Certifying the spin gap of a 12-site piece of the triangular lattice in the Hubbard model

The sites, with one orbital each, lie on a triangular grid:

   1
 2   3   4   5
       6       7
 8   9  10  11
  12

The 16 nearest-neighbour bonds are 1–2–3–4–5, 8–9–10–11, 1–3, 3–6, 4–6, 5–7, 6–9, 6–10, 7–11, 8–12 and 9–12. The Hamiltonian is H = −t Σ hᵢⱼ + U Σ nᵢ↑nᵢ↓, where hᵢⱼ = Σσ (c†ᵢσ cⱼσ + h.c.) hops along a bond. Here t = 1 and U = 6, so energies are in units of t.

For 12 electrons in this finite lattice model, E(S) is the lowest energy with total spin S. Which spin lies lowest, and by how much?

Bounds are rounded outwards (lower ones down, upper ones up). Gaps and ratios come from the rounded numbers.

The one-electron levels are −3.040, −2.214, −1.649, −1 (twice), 0.539, 0.884, 1 (twice), 1.675, 1.805 and 2, so 12 free electrons close a shell below a gap of 0.345. Site by site, the frontier orbitals are (0.22, 0.22, −0.34, −0.26, 0.47, 0, 0, −0.22, 0.34, 0.26, −0.47, −0.22) at 0.539 and (0.10, 0.10, −0.19, 0.36, 0.26, −0.39, −0.59, 0.10, −0.19, 0.36, 0.26, 0.10) at 0.884. The odd ring on sites 3, 4 and 6 puts the graph outside Lieb's theorem. The table has the first four of the seven possible spins.

S | multiplets | free electrons | E(S) ≤ (Lanczos vector)
0 | 226,512 | −16.73 | −5.478
1 | 382,239 | −16.38 | −5.315
2 | 196,625 | −14.38 | −4.921
3 | 44,044 | −12.38 | −4.228

The trial states suggest Δ = E(1) − E(0) ≈ 0.163, but a positive lower bound on Δ needs a lower bound on E(1) above −5.478. We minimize ⟨H⟩ over moments for which ⟨A†B⟩ is a positive semidefinite matrix, and verify the dual solution in interval arithmetic. The sector enters as ⟨A†Z⟩ = 0 for Z = Σnᵢ − 12 and the total Sᶻ − S and S⁺, which annihilate a multiplet's top state. Moments are averaged over the eight permutations of the sites that preserve H. Rung 0 draws A and B from 1, cᵢσ, nᵢ, nᵢ↑nᵢ↓, cᵢ↑cᵢ↓ and the spins Sᵢ, and each later rung adds a family, all together with adjoints, spin-rotated images and i ↔ j.

rung | added | moments | seconds | E(0) ≥ | E(1) ≥ | Δ ≥ | Δ ≤
0 | – | 189 and 341 | 0.2 | −16.228 | −16.137 | −10.659 | 10.913
1 | nᵢ↓cᵢ↑ on the 12 sites | 262 and 487 | 0.4 | −7.832 | −7.382 | −1.904 | 2.517
2 | Sᶻᵢcⱼ↑ + S⁻ᵢcⱼ↓ on the 16 bonds | 625 and 1247 | 2.0 | −6.281 | −6.136 | −0.658 | 0.966
3 | Sᶻᵢcₖ↑ + S⁻ᵢcₖ↓ on the 19 pairs i, k two bonds apart | 1364 and 2898 | 11 | −6.074 | −5.953 | −0.475 | 0.759
4 | three-site density matrices, ρ ⪰ 0 on the 23 connected triples | 1867 and 4076 | 31 | −5.948 | −5.867 | −0.389 | 0.633

No rung proves Δ > 0: the last leaves 0.552 between the bounds on E(1), which is 3.4 times the expected gap. The differences of each rung's two lower bounds, 0.450, 0.145, 0.121 and 0.081 from rung 1 on, are only estimates. At rung 2, a rotation-invariant mixture with only ⟨S²⟩ ≥ 2 has 625 moments and gives E(1) ≥ −6.310, a loss of 0.174. Keeping Sᶻ = 1 but dropping the condition on S⁺ gives −6.156, a loss of 0.020.

Some uncertified moments at rung 4, beside the symmetry-averaged trial states', are:

moment | S = 0, optimum | S = 0, trial | S = 1, optimum | S = 1, trial
⟨Sᶻ₁⟩ | 0.000 | 0.000 | 0.154 | 0.010
⟨Sᶻ₃⟩ | 0.000 | 0.000 | 0.037 | 0.350
⟨Sᶻ₄⟩ | 0.000 | 0.000 | 0.055 | 0.103
⟨Sᶻ₅⟩ | 0.000 | 0.000 | 0.054 | 0.024
⟨Sᶻ₆⟩ | 0.000 | 0.000 | 0.032 | −0.163
⟨Sᶻ₇⟩ | 0.000 | 0.000 | 0.061 | 0.169
⟨h₁₂⟩ | 0.794 | 1.111 | 0.667 | 1.103
⟨h₁₃⟩ | 0.553 | 0.341 | 0.601 | 0.326
⟨h₃₄⟩ | 0.641 | 0.704 | 0.611 | 0.348
⟨h₃₆⟩ | 0.697 | 0.817 | 0.663 | 0.688
⟨h₄₅⟩ | 0.834 | 0.828 | 0.829 | 0.882
⟨h₄₆⟩ | 0.590 | 0.229 | 0.634 | 0.601
⟨h₅₇⟩ | 0.822 | 0.734 | 0.816 | 0.729
electrons per orbital at 0.539 | 0.856 | 0.962 | 0.822 | 0.858
electrons per orbital at 0.884 | 0.662 | 0.948 | 0.634 | 0.831
electrons per orbital at 1.000 | 0.598 | 0.419 | 0.667 | 0.427
electrons per orbital at 1.675 | 0.363 | 0.456 | 0.359 | 0.571

For other values of U the first rungs give these lower bounds on Δ.

U | E(0) ≤ | E(1) ≤ | difference | rung 1 | rung 2
−8 | −52.900 | −48.255 | 4.645 | 2.451 | 2.860
−2 | −23.789 | −22.976 | 0.813 | 0.240 | 0.401
1 | −13.835 | −13.572 | 0.263 | 0.028 | 0.171
2 | −11.347 | −11.131 | 0.216 | −0.581 | −0.110
4 | −7.588 | −7.469 | 0.119 | −1.639 | −0.624
8 | −4.234 | −4.095 | 0.139 | −1.838 | −0.564
16 | −2.182 | −2.109 | 0.073 | −1.226 | −0.283